Ground-state bootstrap of coupled anharmonic modes

On the whole of ℝ², with ħ = 1, H = 0.25p_x² + 0.5p_y² + V and
  V = −x² + 0.1x⁴ − 0.5y² + 0.1y⁴ + 0.25x²y² − 0.5xy².
Bound the ground energy E₀ on both sides.

Bounds, including derived ones, are rounded outwards (lower ones down, upper ones up). Widths, growth factors and percentages come from the printed numbers, and keep two significant digits.

The ground state is invariant under y → −y. The partial derivatives of V are
  V_x = 0.4x³ + 0.5xy² − 0.5y² − 2x
  V_y = 0.5x²y + 0.4y³ − xy − y
Stationarity, ⟨[H, O]⟩ = 0, gives
  O = xp_x: ⟨p_x²⟩ = 0.8⟨x⁴⟩ + ⟨x²y²⟩ − ⟨xy²⟩ − 4⟨x²⟩
  O = yp_y: ⟨p_y²⟩ = 0.5⟨x²y²⟩ + 0.4⟨y⁴⟩ − ⟨xy²⟩ − ⟨y²⟩
  O = p_x: 0.4⟨x³⟩ + 0.5⟨xy²⟩ − 0.5⟨y²⟩ − 2⟨x⟩ = 0
So E₀ = ⟨ε⟩, with ε = 0.3x⁴ + 0.75x²y² + 0.3y⁴ − 1.25xy² − 2x² − y².

Every state has ⟨O†O⟩ ≥ 0, and the ground state also has ⟨O†[H, O]⟩ ≥ 0, as O cannot lower its energy. For O = ∂_x + W, with a polynomial W, these are ⟨P⟩ ≥ 0 and ⟨N⟩ ≥ 0, where
  P = 2xV_x + W² − W_x, N = ½V_xx − 2WV_x + 0.25W_x² + 0.5W_y², and likewise in the other variables, with their own ⟨p²⟩ from above as the first term of P.

From below:
  O = ∂_x − 3.2 + 0.1x + 0.6x² + 0.4y²: P₁ = 1.16x⁴ + 1.48x²y² + 0.16y⁴ + 0.12x³ − 0.92xy² − 7.83x² − 2.56y² − 1.84x + 10.14
  O = ∂_y + 0.9y − 0.4xy: P₂ = 0.66x²y² + 0.4y⁴ − 1.72xy² − 0.19y² + 0.4x − 0.9
  ε − 0.25P₁ − 0.5P₂ = 0.01x⁴ + 0.05x²y² + 0.06y⁴ − 0.03x³ − 0.16xy² − 0.0425x² − 0.265y² + 0.26x − 2.085
This equals −2.5 + Σ vᵀGv, where the positive pivots of G's Gaussian elimination show that it is a sum of squares:
  v = (y², x², x, 1), G = [0.06, 0.016, −0.056, −0.1495; 0.016, 0.01, −0.015, −0.051; −0.056, −0.015, 0.0595, 0.13; −0.1495, −0.051, 0.13, 0.415], pivots ≈ 0.060, 0.0057, 0.0072, 0.0080
  v = (xy, y), G = [0.018, −0.024; −0.024, 0.034], pivots ≈ 0.018, 0.0020
Hence E₀ ≥ −2.5.

From above:
  O = ∂_x + 0.6x: N₃ = −0.48x⁴ − 0.6x²y² + 0.6xy² + 3x² + 0.25y² − 0.91
  O = ∂_y + 1.5y: N₄ = −1.5x²y² − 1.2y⁴ + 3xy² + 0.25x² + 3.6y² − 0.5x + 0.625
  −ε − 0.64N₃ − 0.29N₄ − 0.02V_x = 0.0072x⁴ + 0.069x²y² + 0.048y⁴ − 0.008x³ − 0.014xy² + 0.0075x² − 0.194y² + 0.185x + 0.40115
This equals 0.05 + 0.04x²y² + vᵀGv:
  v = (y², x², x, 1), G = [0.048, 0.0145, −0.007, −0.097; 0.0145, 0.0072, −0.004, −0.04; −0.007, −0.004, 0.0875, 0.0925; −0.097, −0.04, 0.0925, 0.35115], pivots ≈ 0.048, 0.0028, 0.085, 0.055
Hence E₀ ≤ −0.05.

Give weight 1 to x and y and weight 2 to each momentum. Both conditions, for all O up to a total weight, and stationarity, for products of two such O, form a semidefinite program in the moments. Its least and greatest ⟨H⟩ bound E₀, and its duals are checked exactly. The width between the bounds is relative to the zero-point energy, E₀ − min V ≈ 1.12.

constraints | free moments | lower | upper | width | seconds
⟨V⟩ with position moments only | 8 | −3.0620 | none | — | 0.02
weight 2, without ⟨O†[H, O]⟩ ≥ 0 | 7 | −2.445 | none | — | 0.02
weight 2 (8 operators) | 10 | −2.445 | −0.255 | 2.0 | 0.05
weight 3 (16 operators) | 20 | −1.971 | −0.501 | 1.3 | 0.09
weight 4 (30 operators) | 30 | −1.94205 | −0.893 | 0.94 | 0.2
weight 5 (50 operators) | 48 | −1.9415631 | −0.921 | 0.91 | 0.6
weight 6 (80 operators) | 65 | −1.94155950 | −1.94068 | 7.9×10⁻⁴ | 2
weight 7 (120 operators) | 93 | −1.94155948 | −1.94155912 | 3.2×10⁻⁷ | 11

Trial states give E₀ ≤ −1.907 (Hartree product) and E₀ ≤ −1.94155947 (44 oscillator states a variable). The bootstrap's upper bound passes the first at weight 6.

With constraints left out at weight 6, each bound's distance from the opposite end of the best interval, [−1.94155948, −1.94155947], grows by the factor in brackets:

restriction | lower | upper
no product of two momenta | −1.9415668 (×240) | −0.916 (×1200)
no O above weight 2 mixes variables | −1.9464 (×1.6×10⁵) | −0.910 (×1200)
⟨O†[H, O]⟩ ≥ 0 only to weight 5, stationarity kept | −1.9415629 (×110) | −0.921 (×1200)
no O of weight 6 acts on x | −1.9415606 (×38) | −0.924 (×1200)
no O of weight 6 acts on y | −1.9415625 (×100) | −0.929 (×1200)

The same constraints bound other means. The further columns are uncertified.

mean of | certified at weight 6 | a loose optimum at weight 2, without ⟨O†[H, O]⟩ ≥ 0 | Hartree product state
x | [1.8759, 1.8792] | 1.60 | 1.88
x² | [3.75205, 3.75229] | 3.00 | 3.73
y² | [1.5842, 1.5854] | 3.06 | 1.49
x²y² | [5.3355, 5.3392] | 8.88 | 5.57
x⁴ | [17.1344, 17.1365] | 11.71 | 16.72
p_x² | [1.22323, 1.22331] | 1.05 | 1.24

The variance of y is at least 1.584, so the dipole sum rule makes its polarizability at least 4 × 1.584² ≥ 10.036. A Gaussian with variances 0.19 and 1, centred at (2, 0), gives E₀ ≤ −1.821, above the best upper bound by 11% of the zero-point energy. The harmonic approximation min V + ½Σω, with min V ≈ −3.062 and ω ≈ 0.99, 1.75, gives −1.692, which is provably too high.